Ground-state energy of soft matter on a line with the flat-topped repulsion exp(−(r/1.55)³)

Identical classical particles lie on a line at mean density 1, with the pair energy v(r) = exp(−(r/1.55)³). They may coincide. Bound e₀, the infimum of the energy per particle e over all periodic configurations, with any cell and any number of particles in it.

Bounds are rounded outwards (lower ones down, upper ones up) after allowing for numerical error, which can move even a round value. Unless stated otherwise, gaps come from the printed bounds, and shares of the gap are rounded so that they add up.

Poisson summation gives, for any smooth and rapidly falling radial h,
e = [ĥ(0) − h(0)]/2 + ½ Σ n (v − h)(r) + ½ Σ m ĥ(k),
where n is the mean number of partners at distance r, m ≥ 0 is the Bragg intensity at |k| > 0 (1 for each reciprocal vector of a lattice), and transforms use exp(−2πik·x). The first term is Cohn and Kumar's bound if h ≤ v and ĥ ≥ 0. Numerically v̂(0) = 2.7682, and v̂ dips to −0.16 at k = 0.47, so h = v isn't allowed. The evenly spaced crystal has its first Bragg shell at 1.000, and putting that at the dip would take (1.000/0.47) = 2.1 particles per site.

The best trial crystal from a wider scan, and four of its rivals, with each pair on a site costing v(0) = 1. Both v and e use the unrounded r, and e covers all shells, with the tail bounded.
crystal | per site | first three r (n) on other sites | v(r) | e, at most
evenly spaced | 2 | 2 (4), 4 (4), 6 (4) | 0.117, 3.4×10⁻⁸, <10⁻¹² | 0.73337
evenly spaced | 1 | 1 (2), 2 (2), 3 (2) | 0.764, 0.117, 0.000710 | 0.882
evenly spaced | 3 | 3 (6), 6 (6), 9 (6) | 0.000710, <10⁻¹², <10⁻¹² | 1.003
evenly spaced | 4 | 4 (8), 8 (8), 12 (8) | 3.4×10⁻⁸, <10⁻¹², <10⁻¹² | 1.501
evenly spaced | 5 | 5 (10), 10 (10), 15 (10) | <10⁻¹², <10⁻¹², <10⁻¹² | 2.01

A certificate of degree 3. With x = 0.2πr² and y = πk²/0.2, the transform takes x, x², x³ times e⁻ˣ to 0.5 − y, 0.75 − 3y + y², 1.875 − 11.25y + 7.5y² − y³ times 0.2^(−1/2) e⁻ʸ. So
h = (0.9999 + 0.2194x + 0.1133x² − 0.05421x³) e⁻ˣ has
ĥ = 0.2^(−1/2) (1.09293125 + 0.0505625y − 0.293275y² + 0.05421y³) e⁻ʸ.
Interval arithmetic proves h ≤ v and ĥ ≥ 0. It's nearly tight at r = 0 (v = 1.000, h = 0.9999), r = 2.13 (v = 0.07464, h = 0.07459) and k = 0.47 (ĥ = 0.00015). With ĥ(0) = 2.44387 it gives e₀ ≥ 0.721.

Higher degrees, verified in the same way, with the best of five widths. Gaps are relative to the correlation energy, 0.6507, by which the upper bound undercuts the 1.3841 of uncorrelated particles. The shells (uncertified) are the first with a weight over 0.001 in the relaxed optimum, the cheapest n, m ≥ 0 that obey Poisson's formula to that degree. No configuration need have them.
degree | x/πr² | r (n) | k (m) | lower bound | gap | seconds (for that width)
3 | 0.2 | 0 (1.13), 2.134 (4.31) | 0.472 (2.03) | 0.7222 | 1.7% | 0.05
7 | 0.2 | 0 (1.14), 2.136 (4.27), 4.272 (4.28) | 0.468 (2), 0.936 (2) | 0.72396 | 1.4% | 0.08
15 | 0.6 | 0 (1.14), 2.136 (4.27), 4.274 (4.29) | 0.468 (2), 0.936 (2) | 0.72396 | 1.4% | 0.1
Degrees 27 and 41 gave no better verified bound. So 0.72396 ≤ e₀ ≤ 0.73337.

The gap, from unrounded values, shell by shell in the best trial state:
shell | n or m | share of gap
r = 0 | 1 | under 0.1%
r = 2 | 4 | 33.2%
r = 4 | 4 | under 0.1%
k = 0.5 | 2 | 58.5%
k = 1 | 2 | 8.1%
k = 1.5 | 2 | 0.2%
Farther shells supply under 0.1%.

The last h also proves e₀ ≥ 1.22396ρ − 0.5 at every density ρ. If no two particles are closer than r₀, h ≤ v is only needed beyond it, and degree 41 gives e ≥ 0.72498 for r₀ = 0.05, e ≥ 0.72792 for r₀ = 0.1 and e ≥ 0.74104 for r₀ = 0.2. So no configuration that keeps all particles 0.2 apart can reach e₀.

The relaxed optimum ignores that particles are indivisible. Its shells, unrounded, give the count X in a random interval of length 2.2 the variance 0.132, but an integer with that mean has at least 0.16. Averaging (X − 2)(X − 3) ≥ 0 gives Yamada's condition Σ n γ(r) ≥ 2.8, where γ is the overlap of two such windows, which ends at r = 2.2. So h + λγ ≤ v adds 1.4λ to the bound. With λ ≈ 0.016 and a new h of degree 15, 0.72407 ≤ e₀ ≤ 0.73337, which closes 1.2% of the gap. The first shells move to r (n) = 0 (1.12), 2.122 (4.24), 4.042 (0.020), 4.249 (4.37).